Glauber dynamics of a lattice gas on the centred square lattice

Every site of the centred square lattice (each corner site has 4 axial bonds and 4 diagonal bonds; each centre site has 4 diagonal bonds) has a particle (●) or none (○). A configuration's weight has a factor 0 per axial bond with both ends occupied, 1/2 per diagonal bond with both ends occupied, 1/8 per particle on corner sites and 1/3 per particle on centre sites. At rate 1 each site is redrawn given the rest. Bound the generator's least nonzero decay rate Δ, for all large periodic systems whose sides are multiples of 6 cells.

All bounds and ranges are rounded outwards (lower limits down, upper ones up). The percentage width comes from the printed bounds.

Dobrushin's bound. A one-site difference between two coupled copies heals at rate 1. It spreads to a neighbour no faster than its influence, the total variation by which it changes that neighbour's law. So Δ ≥ 1 − Σ influence. Throughout, outside neighbours are treated as independent, even if shared or adjacent, which only adds cases. A site's law, as one neighbour (the partner) changes, with one row for each value of its odds:
other neighbours | odds ●:○ without the partner | P(●) if the partner is ●, ○ | influence
corner site, axial bond (largest only):
axial ○○○, diagonal ●●●● | 1:128 | 0, 1/129 | 1/129
axial ○○○, diagonal ●●●○ | 1:64 | 0, 1/65 | 1/65
axial ○○○, diagonal ●●○○ | 1:32 | 0, 1/33 | 1/33
axial ○○○, diagonal ●○○○ | 1:16 | 0, 1/17 | 1/17
axial ○○○, diagonal ○○○○ | 1:8 | 0, 1/9 | 1/9
corner site, diagonal bond:
axial ●●●●, diagonal ●●● | 0:1 | 0, 0 | 0
axial ○○○○, diagonal ●●● | 1:64 | 1/129, 1/65 | 64/8385
axial ○○○○, diagonal ●●○ | 1:32 | 1/65, 1/33 | 32/2145
axial ○○○○, diagonal ●○○ | 1:16 | 1/33, 1/17 | 16/561
axial ○○○○, diagonal ○○○ | 1:8 | 1/17, 1/9 | 8/153
centre site, diagonal bond:
diagonal ●●● | 1:24 | 1/49, 1/25 | 24/1225
diagonal ●●○ | 1:12 | 1/25, 1/13 | 12/325
diagonal ●○○ | 1:6 | 1/13, 1/7 | 6/91
diagonal ○○○ | 1:3 | 1/7, 1/4 | 3/28
Here weighting corner and centre sites 8:3 multiplies each term by the neighbour's weight over the site's, and 1 − max(4·1/9 + (3/2)·3/28, (32/3)·8/153) gives Δ ≥ 199/504.

Pairs. Minus the generator is a sum H of projectors hₓ = 1 − (conditional average over site x), which commute unless adjacent, so H² ≥ H + Σ{h,h′} over bonds. Also {h,h′} ≥ −c(th + h′/t) for any t > 0, with c the two sites' maximal correlation given the rest. The largest distinct values:
bond | their odds without each other | joint weights | c²
axial | 1:32, 1:8 | [[0,1], [4,32]] | 4²/(1·36·4·33) = 1/297
axial | 1:16, 1:16 | [[0,1], [1,16]] | 1²/(1·17·1·17) = 1/289
axial | 1:16, 1:8 | [[0,1], [2,16]] | 2²/(1·18·2·17) = 1/153
axial | 1:8, 1:8 | [[0,1], [1,8]] | 1²/(1·9·1·9) = 1/81
diagonal | 1:16, 1:3 | [[1,6], [32,96]] | 96²/(7·128·33·102) = 4/1309
diagonal | 1:8, 1:12 | [[1,24], [16,192]] | 192²/(25·208·17·216) = 0.00193
diagonal | 1:8, 1:6 | [[1,12], [16,96]] | 96²/(13·112·17·108) = 16/4641
diagonal | 1:8, 1:3 | [[1,6], [16,48]] | 48²/(7·64·17·54) = 2/357
So c ≤ 1/9 on axial bonds and 0.0749 on diagonal bonds. Then weighting corner and centre sites 2:1 multiplies each term by the neighbour's weight over the site's, and 1 − max(4·1/9 + 2·0.0749, 8·0.0749) gives Δ ≥ 0.4008.

The coefficient of h may depend on the other sites, which h leaves alone. An exact check shows {h,h′} + ah + a′h′ ≥ 0 with these a, listed by the site's odds without its partner, for partner ●, ○ (a dash where h vanishes):
corner site, axial bond: 1:128 → –, 0.01; 1:64 → –, 0.02; 1:32 → –, 0.04; 1:16 → –, 0.06; 1:8 → –, 0.12
centre site, diagonal bond: 1:24 → 0.46, 0.85; 1:12 → 1.01, 0.08; 1:6 → 0.18, 0.12; 1:3 → 0.16, 0.13
corner site, diagonal bond: 1:64 → 0.12, 0; 1:32 → 0.15, 0.01; 1:16 → 0.19, 0.01; 1:8 → 0.25, 0.02
Over its bonds, a site's a add up, for example, to 4·0.02 + 0 + 3·0.15 = 0.53 amid axial ○○○○, diagonal ●●●○ (corner); 4·0.04 + 2·0.01 + 2·0.19 = 0.56 amid axial ○○○○, diagonal ●●○○ (corner); 4·0.06 + 3·0.01 + 0.25 = 0.52 amid axial ○○○○, diagonal ●○○○ (corner); 4·0.12 + 4·0.02 = 0.56 amid axial ○○○○, diagonal ○○○○ (corner); 2·0.08 + 2·0.18 = 0.52 amid diagonal ●●○○ (centre); 3·0.12 + 0.16 = 0.52 amid diagonal ●○○○ (centre); 4·0.13 = 0.52 amid diagonal ○○○○ (centre). Leaving out cases in which two neighbours exclude each other, the largest possible sum is 0.56, so Δ ≥ 0.44.

Clusters. A semidefinite program shares the products in H² among the bonds and the connected sets of k sites, so that each set's Σb{h,h′} + Σah is ≥ 0 for every boundary. Then Δ ≥ 1 − Σa, summed over the sets that contain a site, amid neighbours that do not exclude each other.
k | shapes | boundary cases | Δ ≥ (each a constant) | Δ ≥ (each a depends on the neighbours) | unknowns in the latter | seconds
2 | 2 | 40 | 0.404 | 0.507 | 21 | 0.04
3 | 5 | 415 | 0.576 | 0.606 | 111 | 0.6
Without the positive products of non-neighbours, k = 3 gives 0.588.

Upper bound. Δ ≤ ⟨H²⟩/⟨H⟩ for any test function. Take Σεₓuₓ, with u = 1, 0 on ●, ○ and ε having phases in multiples of π/3 whose differences have mean cosine −1 on axial bonds and 0 on diagonal bonds (averaging over the pattern's symmetric images gives every such bond that mean), of size 4:1 on corner and centre sites. With dₓ = hₓuₓ, the ratio is 1 + 2Σ_bonds Re(ε*ε′)⟨dd′⟩/Σ_sites |ε|²⟨d²⟩. Each average lies between its extremes over all boundary conditions of a surrounding patch:
patch | ⟨d²⟩ corner | ⟨d²⟩ centre | ⟨dd′⟩ axial | ⟨dd′⟩ diagonal | Δ ≤
14 sites (0.08 s) | 0.0443 to 0.0639 | 0.168 to 0.184 | 0.00263 to 0.00539 | 0.00466 to 0.00681 | 0.861
20 sites (1 s) | 0.0454 to 0.0575 | 0.17 to 0.176 | 0.00266 to 0.00447 | 0.00478 to 0.00609 | 0.845
Per cell, the last is 1 + (−64·0.00266)/(16·0.0575 + 0.176). So 0.606 ≤ Δ ≤ 0.845, a width of 28% of the upper bound.